Casimir bounds for V₁₀ as a 10-site fragment of the honeycomb lattice

All 10 sites are V⁴⁺ (s = 1/2). H = Σ J Sᵢ·Sⱼ over 9 bonds (model values, cm⁻¹):
J = 20 on 1–3, 2–3, 2–6, 3–7, 4–8, 5–6, 5–9, 7–8, 7–10
Bound E₀, the lowest of its 1024 energies, by splitting H into solvable pieces.

Bounds are rounded outwards (lower ones down, upper ones up). Gaps, the slack and its shares come from the printed numbers.

If H is a sum of pieces, E₀ is at least the sum of their lowest eigenvalues. S(A) sums the spins on the sites A, so S(A)² = Σ s(s+1) + 2Σ Sᵢ·Sⱼ. Two such spins of sizes a and b, coupled to c (written a ⊗ b → c), have S(A)·S(B) = [c(c+1) − a(a+1) − b(b+1)]/2.

Minimizing each bond, E₀ ≥ −9×20×(1/2)×(1/2 + 1) = −135. That would need S₃·S(1,2,7) = −3×0.75 = −2.25, below its minimum −1.25.

A star is a site with some of its neighbours. A linear program shares the couplings among stars:
  20 S₂·S(3,6) ≥ −20×(1/2)×(1 + 1) = −20
  20 S₅·S(6,9) ≥ −20×(1/2)×(1 + 1) = −20
  20 S₇·S(3,10) ≥ −20×(1/2)×(1 + 1) = −20
  20 S₈·S(4,7) ≥ −20×(1/2)×(1 + 1) = −20
  20 S₁·S₃ ≥ −20×(1/2)×(1/2 + 1) = −15
So E₀ ≥ −20 − 20 − 20 − 20 − 15 = −95.

Any state's mean energy bounds E₀ from above. A collinear state with 3, 6, 8, 9, 10 down satisfies every bond and gives −9×5 = −45. In a coupled state Sᵢ acts as gᵢS(A) (projection theorem), with g = 1 at first. Joining A to B adds the energy K times the product S(A)·S(B), where K = Σ J gᵢgⱼ over the bonds between them:
  Align S(1,2) to 1: g = 1/2.
  Align S(6,9) to 1: g = 1/2.
  S₄ with S₈, 1/2 ⊗ 1/2 → 0: product (0 − 0.75 − 0.75)/2 = −0.75, K = 20, energy −15.
  S₇ with S₁₀, 1/2 ⊗ 1/2 → 0: product (0 − 0.75 − 0.75)/2 = −0.75, K = 20, energy −15.
  S₅ with S(6,9), 1/2 ⊗ 1 → 1/2: product (0.75 − 0.75 − 2)/2 = −1, K = 2×20×(1/2) = 20, energy −20; g scales by (0.75 − 1)/0.75 = −1/3 and 4/3.
  S(1,2) with S(5,6,9), 1 ⊗ 1/2 → 1/2: product (0.75 − 2 − 0.75)/2 = −1, K = 20×(1/2)×(2/3) = 20/3, energy −20/3; g scales by (2 − 1)/0.75 = 4/3 and −1/3.
  S(1,2,5,6,9) with S₃, 1/2 ⊗ 1/2 → 0: product (0 − 0.75 − 0.75)/2 = −0.75, K = 2×20×(2/3) = 80/3, energy −20.
So E₀ ≤ −2×15 − 2×20 − 20/3 = −230/3, with S = 0.

method | certified E₀ | relative gap to −84.224
9 bonds | ≥ −135.000 | 60%
+ 12 stars | ≥ −95.000 | 13%
+ mixtures of S(A)², S(B)², S(A)·S(B) (0.7 s) | ≥ −95.000 | 13%
SDP, ⟨O†O⟩ ≥ 0 for O linear in the spins (45 moments, <0.1 s) | ≥ −135.001 | 60%
SDP, O quadratic (675 moments, 0.3 s) | ≥ −84.242 | 0.021%
collinear | ≤ −45.000 | 47%
coupled | ≤ −76.666 | 9.0%
diagonalization (blocks ≤ 90, <0.1 s) | −84.225 to −84.224 | 0

Uncertified ⟨Sᵢ·Sⱼ⟩ in the ground state (coupled state in brackets): −0.622 (−0.500) on 1–3, −0.259 (−0.500) on 2–3, −0.612 (−0.333) on 2–6, −0.218 (0.000) on 3–7, −0.687 (−0.750) on 4–8, −0.274 (−0.500) on 5–6, −0.668 (−0.500) on 5–9, −0.236 (0.000) on 7–8, −0.635 (−0.750) on 7–10. The last split's slack, −84.224 + 95 = 10.776, divides among its pieces by how far their means in that state (from unrounded correlations) exceed their minima:
piece | mean | minimum | share
20 S₇·S(3,10) | −17.06 | −20 | 27%
20 S₂·S(3,6) | −17.42 | −20 | 24%
20 S₁·S₃ | −12.44 | −15 | 24%
20 S₈·S(4,7) | −18.45 | −20 | 14%
20 S₅·S(6,9) | −18.85 | −20 | 11%

Diagonalization finds S = 0 for the ground state. It puts other total spins, led by 1, above −75.191, so at least 9.033 cm⁻¹ higher.